Closed-form bounds for an acyclic C₁₄H₁₆ non-Kekulé diradical in the Hubbard model

The molecule is C₁₄H₁₆, with the SMILES [CH2]C(=C)C=C([CH2])C(C=C)=C(C=C)C=C. Its 14 carbons, numbered in that order, have one π orbital each, and the 13 bonds are 1–2–3, 4–5–6, 7–8–9, 10–11–12, 13–14, 2–4, 5–7, 7–10 and 10–13. The Hamiltonian is H = −t Σ hᵢⱼ + U Σ nᵢ↑nᵢ↓, where hᵢⱼ = Σσ (c†ᵢσ cⱼσ + h.c.) hops along a bond. Here t = 1 and U = 8, so energies are in units of t.

We bracket E₀, the lowest energy of this finite lattice model with 14 π electrons, from the bond graph and its spectrum. Working figures are rounded, while bounds come from interval arithmetic.

Bounds are rounded outwards (lower ones down, upper ones up), and working figures to the nearest. Gaps and percentages come from the printed bounds, and a percentage after “at least” is rounded down.

The graph is bipartite, with the eight atoms 1, 3, 4, 6, 7, 9, 11 and 13 on one sublattice and six on the other, so by Lieb's theorem the ground state has spin 1. Its adjacency matrix A has two zero eigenvalues, and the others are ±x, where y = x² solves y⁶ − 13y⁵ + 62y⁴ − 136y³ + 140y² − 59y + 5 = 0. So x = 2.2627, 1.8507, 1.4656, 1.0937, 1 and 0.3331. Dropping the repulsion gives E₀ ≥ −2Σx ≥ −16.012.

At half filling the repulsion equals 4Σ(nᵢ − 1)². Shared equally among each atom's bonds, it leaves 13 dimers, whose lowest states are singlets at w/2 − √(w²/4 + 4), with w the mean of 8/degree over the two ends.

degrees | bonds | w | energy ≥
1 and 2 | 3 | 6 | −0.6056
1 and 3 | 3 | 16/3 | −0.6667
2 and 3 | 5 | 10/3 | −0.9368
3 and 3 | 2 | 8/3 | −1.0704

These add up to −10.6417. Give each atom all of its repulsion and half of each hop. Its d neighbours act as one orbital with hopping √d/2, so that star's lowest energy is 2 − √(4 + d). With six of degree 1, four of degree 2 and four of degree 3, E₀ ≥ −6×0.2361 − 4×0.4495 − 4×0.6458 = −5.7978.

Langer and Mattis's bound splits H − 28 by spin, into two copies of Tσ + 2Σsᵢ(nᵢσ − ½), where Tσ is one spin's hopping and sᵢ = 2nᵢ,−σ − 1 = ±1 is conserved. With s the diagonal matrix of those signs, each is at least −½tr√(A² + 4 − 2(As + sA)). Changing sign on one sublattice reverses only the last term, so by concavity it can be dropped:
E₀ ≥ 28 − tr√(A² + 4) ≈ 28 − 2(3.0199 + 2.7249 + 2.4795 + 2.2795 + 2.2361 + 2.0275) − 2×2 = −5.5348, and the certified bound is E₀ ≥ −5.535.

For upper bounds, let the two spins fill the negative levels of −A with opposite staggered potentials ±Δ. At Δ = 3.8, with ω = √(x² + Δ²), each eigenvalue ±x contributes −x²/ω to the hopping energy and Δ/ω to the total staggered moment.

x | eigenvalues | ω | x²/ω | Δ/ω
2.2627 | 2 | 4.4226 | 1.1576 | 0.8592
1.8507 | 2 | 4.2267 | 0.8103 | 0.8990
1.4656 | 2 | 4.0728 | 0.5274 | 0.9330
1.0937 | 2 | 3.9543 | 0.3025 | 0.9610
1.0000 | 2 | 3.9294 | 0.2545 | 0.9671
0.3331 | 2 | 3.8146 | 0.0291 | 0.9962
0.0000 | 2 | 3.8000 | 0.0000 | 1.0000

The hopping energy is −6.1628, and the moment per atom is m = 0.94507. Each atom's double occupancy is (1 − mᵢ²)/4, and uneven moments only lower the total, so this spin-density wave's repulsion is at most 28(1 − m²) ≈ 2.9916, and E₀ ≤ −3.171. A self-consistent unrestricted determinant reaches −3.187, with |n↑ − n↓| = 0.97 (1, 3, 6, 9, 12, 14), 0.94 (4, 8, 11, 13) and 0.91 (2, 5, 7, 10) on the atoms in brackets.

A product of singlets puts the two-electron ground state on 2–4, 5–6, 7–10, 8–9, 11–12 and 13–14 (4 − √20 = −0.4721 each), and leaves one electron on each of atoms 1 and 3. The other seven bonds average to zero, so E₀ ≤ −2.832.

With the unrestricted determinant, −5.535 ≤ E₀ ≤ −3.187, a gap of 74% of that state's binding energy from separate atoms. A matrix-product state of bond dimension 200 reaches −4.211, so at least 43% of that gap is on the upper side. The ground state is also a trial state at any other U′, with energy E₀ + (U′ − 8)D, where D = Σ⟨nᵢ↑nᵢ↓⟩. Langer and Mattis's bound is −8.604 at U′ = 4 and −2.777 at U′ = 18, so (−2.777 + 4.211)/10 ≤ D ≤ (−4.211 + 8.604)/4. The mean double occupancy D/14 therefore lies between 0.010 and 0.079.